Chiral Rabi model with a Kerr term: lowest level of a sector

A doublet (σz = ±1, σ₊ = σ₋† = |↑⟩⟨↓|) couples to untruncated oscillators a and b. In units of a's quantum,
H = a†a + b†b + 0.1a†²a² + 0.2(aσ₊ + a†σ₋) + 0.2(b†σ₊ + bσ₋).
Enclose the lowest energy E among the states that H connects to |0,0,↓⟩ (no quanta in a, none in b).

Bounds are rounded outwards (lower ones down, upper ones up). Gaps, misses and percentage errors come from the printed numbers.

aσ₊ annihilates |0,0,↓⟩, and b†σ₊ and a†σ₋ alternately generate |0,0,↓⟩, |0,1,↑⟩, |1,1,↓⟩, |1,2,↑⟩, |2,2,↓⟩, …. In this chain d(n) = ⟨n|H|n⟩ and β(n) = ⟨n−1|H|n⟩², counting sites from 0.
|j,j,↓⟩: d(2j) = j + j + 0.1j(j−1) = 0.1j² + 1.9j, β(2j) = 0.04j.
|j,j+1,↑⟩: d(2j+1) = j + (j+1) + 0.1j(j−1) = 0.1j² + 1.9j + 1, β(2j+1) = 0.04(j+1).
Thus d = 0, 1, 2, 3, 4.2, 5.2, 6.6, 7.6, … and β = 0, 0.04, 0.04, 0.08, 0.08, 0.12, 0.12, 0.16, ….

For any weight q > 0, a link can lower the energy by at most qψ(n)² + (β/q)ψ(n−1)², by a completed square. So H ≥ diag R, with R(n) = d(n) − q(n) − β(n+1)/q(n+1) and q(0) = 0. The weights q(2j) = j and q(2j+1) = j+1 give
R(2j) = 0.1j² + 1.9j − j − 0.04 = 0.1j² + 0.9j − 0.04,
R(2j+1) = 0.1j² + 1.9j + 1 − (j+1) − 0.04 = 0.1j² + 0.9j − 0.04.
So R = −0.04, −0.04, 0.96, 0.96, 2.16, … and E ≥ R(0) = −0.04.

Now keep sites 0 to 3 exact. For the tail, q(2j) = 1.25j and q(2j+1) = 1.25(j+1) give
R(2j) = 0.1j² + 1.9j − 1.25j − 0.032 = 0.1j² + 0.65j − 0.032,
R(2j+1) = 0.1j² + 1.9j + 1 − 1.25(j+1) − 0.032 = 0.1j² + 0.65j − 0.282.
Beyond site 3, R(n) ≥ R(5) = 1.418 ≥ x = −0.0394, so there the pivots of H − x, eliminated inwards by p(n) = d(n) − x − β(n+1)/p(n+1), are at least q(n). From q(4) = 2.5, rounding down:
p(3): 3.0394 − 0.08/2.5 → 3.0074
p(2): 2.0394 − 0.08/3.0074 → 2.0127
p(1): 1.0394 − 0.04/2.0127 → 1.0195
p(0): 0.0394 − 0.04/1.0195 → 0.0001
All are positive, so E ≥ −0.0394. The state ψ = (50, −10, 1) has Σψ² = 2601 and Σdψ² = 100 + 2 = 102, and the links subtract 2(500√0.04 + 10√0.04) ≥ 204, so ⟨H⟩ ≤ (102 − 204)/2601 ≤ −0.0392.

The coupling lowers the level by S = d(0) − E ≈ 0.0392. Each row is a separate certificate, whose pivots keep more digits than the worked ones.
last site kept | lower (pivots) | upper (chain cut there) | gap/S | time
1 | −0.0397 | −0.0385 | 0.031 | 3 ms
2 | −0.039243 | −0.039230 | 3.3e-4 | 3 ms
3 | −0.03924009 | −0.03923998 | 2.8e-6 | 4 ms
4 | −0.0392400475 | −0.0392400469 | 1.5e-8 | 4 ms

The bound −0.04 misses by 1.9% of S, of which 49% is ⟨R⟩ − R(0) and 51% the dropped squares. Uncertified, ⟨a†a⟩ ≈ 3.69e-4, ⟨b†b⟩ ≈ 0.0374 and ⟨σz⟩ ≈ −0.926.

Second-order perturbation theory about site 0 gives 0 − 0.04/1 ≈ −0.04000, which is too low by 1.9% of S. Fourth order adds (0.04/1²)(0.04/1 − 0.04/2) ≈ 0.00080, and the sum, −0.03920, is too high by 0.10% of S.

With the couplings scaled by λ, new round weights, and the miss and S taken from each row's upper bound:
λ | bound from the least R | E | its miss/S
0.25 | −0.00250000 | [−0.00249689, −0.00249688] | 0.12%
0.5 | −0.0100000 | [−0.0099507, −0.0099506] | 0.50%
1.5 | −0.09000 | [−0.08638, −0.08637] | 4.2%
2 | −0.1600 | [−0.1494, −0.1493] | 7.2%
3 | −0.3600 | [−0.3151, −0.3150] | 14%